The vorticity at which a superconducting disc nucleates in a non-uniform field

The linearized Ginzburg–Landau operator H = (−i∇ − A)² acts on the continuum disc r < 1, with ∂ψ/∂r = 0 at r = 1. The field is B = 10 + 8r², plus a line of 0.5 flux quanta at the centre, where ψ vanishes, so A_φ = 0.5/r + 5r + 2r³. Which angular factor e^(imφ) has the lowest level E, and what is E?

Bounds, including those on the potential, are rounded outwards (lower ones down, upper ones up). Gaps come from the printed numbers.

The enclosed flux is Φ = 0.5 + 5r² + 2r⁴ quanta, and sector m has the potential (m − Φ)²/r². Since 0.5 ≤ Φ ≤ 7.5, any m < 0 or m > 8 has a higher potential everywhere than the nearer of those two, and can't be lowest. Put x = r² and write the radial function as r^|m − 0.5| f(x). For f > 0 obeying the boundary conditions, a sector's lowest level lies within the range of Hf/f (Barta). When its numerator and denominator are expanded in x^j(1 − x)^(n − j), with n the larger degree, Hf/f is a weighted mean of the ratios of their coefficients. Numerical solutions suggest separating the sectors at 7.77.

The potential alone exceeds 10.3 for m = 0.

m = 4: Hf = −4x f″ − 18f′ − (35 − 11x − 20x² − 4x³)f, with f′(1) = −(7/4)f(1).
  f = 82 − 193x + 206x² − 120x³ + 38x⁴ − 5x⁵, f′ = −193 + 412x − 360x² + 152x³ − 25x⁴,
  Hf/f = (604 − 1407x + 1667x² − 1626x³ + 1548x⁴ − 983x⁵ + 225x⁶ + 52x⁷ − 20x⁸)/(82 − 193x + 206x² − 120x³ + 38x⁴ − 5x⁵).
The ratios are 604/82 ≈ 7.37, 3425/463 ≈ 7.40, 8730/1151 ≈ 7.58, 12653/1655 ≈ 7.65, 11458/1513 ≈ 7.57, 6868/904 ≈ 7.60, 2674/346 ≈ 7.73, 600/78 ≈ 7.69, 60/8 ≈ 7.50, all below 7.77.

m = 1: Hf = −4x f″ − 6f′ − (5 − 23x − 20x² − 4x³)f, with f′(1) = −(1/4)f(1).
  f = 30 − 67x + 63x² − 28x³ + 6x⁴, f′ = −67 + 126x − 84x² + 24x³,
  Hf/f = (252 − 235x − 80x² − 63x³ + 318x⁴ − 170x⁵ + 8x⁶ + 24x⁷)/(30 − 67x + 63x² − 28x³ + 6x⁴).
The ratios are 252/30 ≈ 8.40, 1529/143 ≈ 10.69, 3802/291 ≈ 13.07, 4832/332 ≈ 14.55, 3386/234 ≈ 14.47, 1373/105 ≈ 13.08, 324/29 ≈ 11.17, 54/4 ≈ 13.50, all above 7.77.

m = 2: Hf = −4x f″ − 10f′ − (15 − 19x − 20x² − 4x³)f, with f′(1) = −(3/4)f(1).
  f = 34 − 81x + 85x² − 44x³ + 10x⁴, f′ = −81 + 170x − 132x² + 40x³,
  Hf/f = (300 − 519x + 242x² − 89x³ + 390x⁴ − 350x⁵ + 24x⁶ + 40x⁷)/(34 − 81x + 85x² − 44x³ + 10x⁴).
The ratios are 300/34 ≈ 8.82, 1581/157 ≈ 10.07, 3428/313 ≈ 10.95, 3836/356 ≈ 10.78, 2574/254 ≈ 10.13, 1221/115 ≈ 10.62, 334/31 ≈ 10.77, 38/4 ≈ 9.50, all above 7.77.

m = 3: Hf = −4x f″ − 14f′ − (25 − 15x − 20x² − 4x³)f, with f′(1) = −(5/4)f(1).
  f = 36 − 86x + 95x² − 58x³ + 20x⁴ − 3x⁵, f′ = −86 + 190x − 174x² + 80x³ − 15x⁴,
  Hf/f = (304 − 730x + 883x² − 781x³ + 636x⁴ − 405x⁵ + 123x⁶ + 20x⁷ − 12x⁸)/(36 − 86x + 95x² − 58x³ + 20x⁴ − 3x⁵).
The ratios are 304/36 ≈ 8.44, 1702/202 ≈ 8.43, 4285/501 ≈ 8.55, 6211/722 ≈ 8.60, 5706/665 ≈ 8.58, 3463/403 ≈ 8.59, 1341/158 ≈ 8.49, 310/37 ≈ 8.38, 38/4 ≈ 9.50, all above 7.77.

m = 5: Hf = −4x f″ − 22f′ − (45 − 7x − 20x² − 4x³)f, with f′(1) = −(9/4)f(1).
  f = 198 − 476x + 513x² − 304x³ + 99x⁴ − 14x⁵, f′ = −476 + 1026x − 912x² + 396x³ − 70x⁴,
  Hf/f = (1562 − 3870x + 4903x² − 4921x³ + 4433x⁴ − 2705x⁵ + 666x⁶ + 116x⁷ − 56x⁸)/(198 − 476x + 513x² − 304x³ + 99x⁴ − 14x⁵).
The ratios are 1562/198 ≈ 7.89, 8626/1108 ≈ 7.79, 21549/2725 ≈ 7.91, 30699/3866 ≈ 7.94, 27263/3474 ≈ 7.85, 15899/2030 ≈ 7.83, 5950/755 ≈ 7.88, 1284/164 ≈ 7.83, 128/16 ≈ 8.00, all above 7.77.

m = 6: Hf = −4x f″ − 26f′ − (55 − 3x − 20x² − 4x³)f, with f′(1) = −(11/4)f(1).
  f = 62 − 151x + 155x² − 78x³ + 16x⁴, f′ = −151 + 310x − 234x² + 64x³,
  Hf/f = (516 − 809x + 218x² − 449x³ + 1382x⁴ − 892x⁵ + 8x⁶ + 64x⁷)/(62 − 151x + 155x² − 78x³ + 16x⁴).
The ratios are 516/62 ≈ 8.32, 2803/283 ≈ 9.90, 6200/551 ≈ 11.25, 6566/602 ≈ 10.91, 3646/404 ≈ 9.02, 1441/167 ≈ 8.63, 422/39 ≈ 10.82, 38/4 ≈ 9.50, all above 7.77.

m = 7: Hf = −4x f″ − 30f′ − (65 + x − 20x² − 4x³)f, with f′(1) = −(13/4)f(1).
  f = 76 − 189x + 195x² − 98x³ + 20x⁴, f′ = −189 + 390x − 294x² + 80x³,
  Hf/f = (730 − 1051x + 206x² − 661x³ + 1942x⁴ − 1200x⁵ + 8x⁶ + 80x⁷)/(76 − 189x + 195x² − 98x³ + 20x⁴).
The ratios are 730/76 ≈ 9.61, 4059/343 ≈ 11.83, 9230/657 ≈ 14.05, 10154/702 ≈ 14.46, 5888/458 ≈ 12.86, 2285/183 ≈ 12.49, 624/41 ≈ 15.22, 54/4 ≈ 13.50, all above 7.77.

m = 8: Hf = −4x f″ − 34f′ − (75 + 5x − 20x² − 4x³)f, with f′(1) = −(15/4)f(1).
  f = 98 − 255x + 272x² − 140x³ + 29x⁴, f′ = −255 + 544x − 420x² + 116x³,
  Hf/f = (1320 − 2037x + 475x² − 904x³ + 2945x⁴ − 1857x⁵ + 20x⁶ + 116x⁷)/(98 − 255x + 272x² − 140x³ + 29x⁴).
The ratios are 1320/98 ≈ 13.47, 7203/431 ≈ 16.71, 15973/800 ≈ 19.97, 17116/825 ≈ 20.75, 9539/519 ≈ 18.38, 3469/200 ≈ 17.35, 918/43 ≈ 21.35, 78/4 ≈ 19.50, all above 7.77.

So the ground state has m = 4. Polynomials fitted to flatten Hf/f about the numerical energies, checked exactly, for it and for m = 5, which lies about 0.284 higher:
degree | E ≥ | E ≤ | m = 5 level ≥ | ≤ | E's gap/splitting | seconds
3 | 3.7 | 10.5 | 3.3 | 11.4 | 24 | 0.01
4 | 7.31 | 7.89 | 7.54 | 8.24 | 2.0 | 0.02
6 | 7.595 | 7.607 | 7.879 | 7.893 | 0.042 | 0.02
8 | 7.601287 | 7.601309 | 7.885647 | 7.885660 | 7.7e-5 | 0.03
11 | 7.601297854 | 7.601297865 | 7.885653558 | 7.885653572 | 3.9e-8 | 0.04

The candidate sectors' lowest levels are about 22.184 (m = 0), 11.119 (m = 1), 10.213 (m = 2), 8.627 (m = 3), 7.6013 (m = 4), 7.8857 (m = 5), 9.840 (m = 6), 13.640 (m = 7) and 19.380 (m = 8). The commutator bound H ≥ B would claim 10, which is false here: it omits a boundary term.

The lowest sector as B is scaled, with the flux line fixed:
factor | m | lower | upper
0.3 | 1 | 1.5581 | 1.5582
0.55 | 2 | 3.5914 | 3.5915
0.85 | 4 | 6.3651 | 6.3652
1 | 4 | 7.6012 | 7.6013
1.1 | 5 | 8.4435 | 8.4436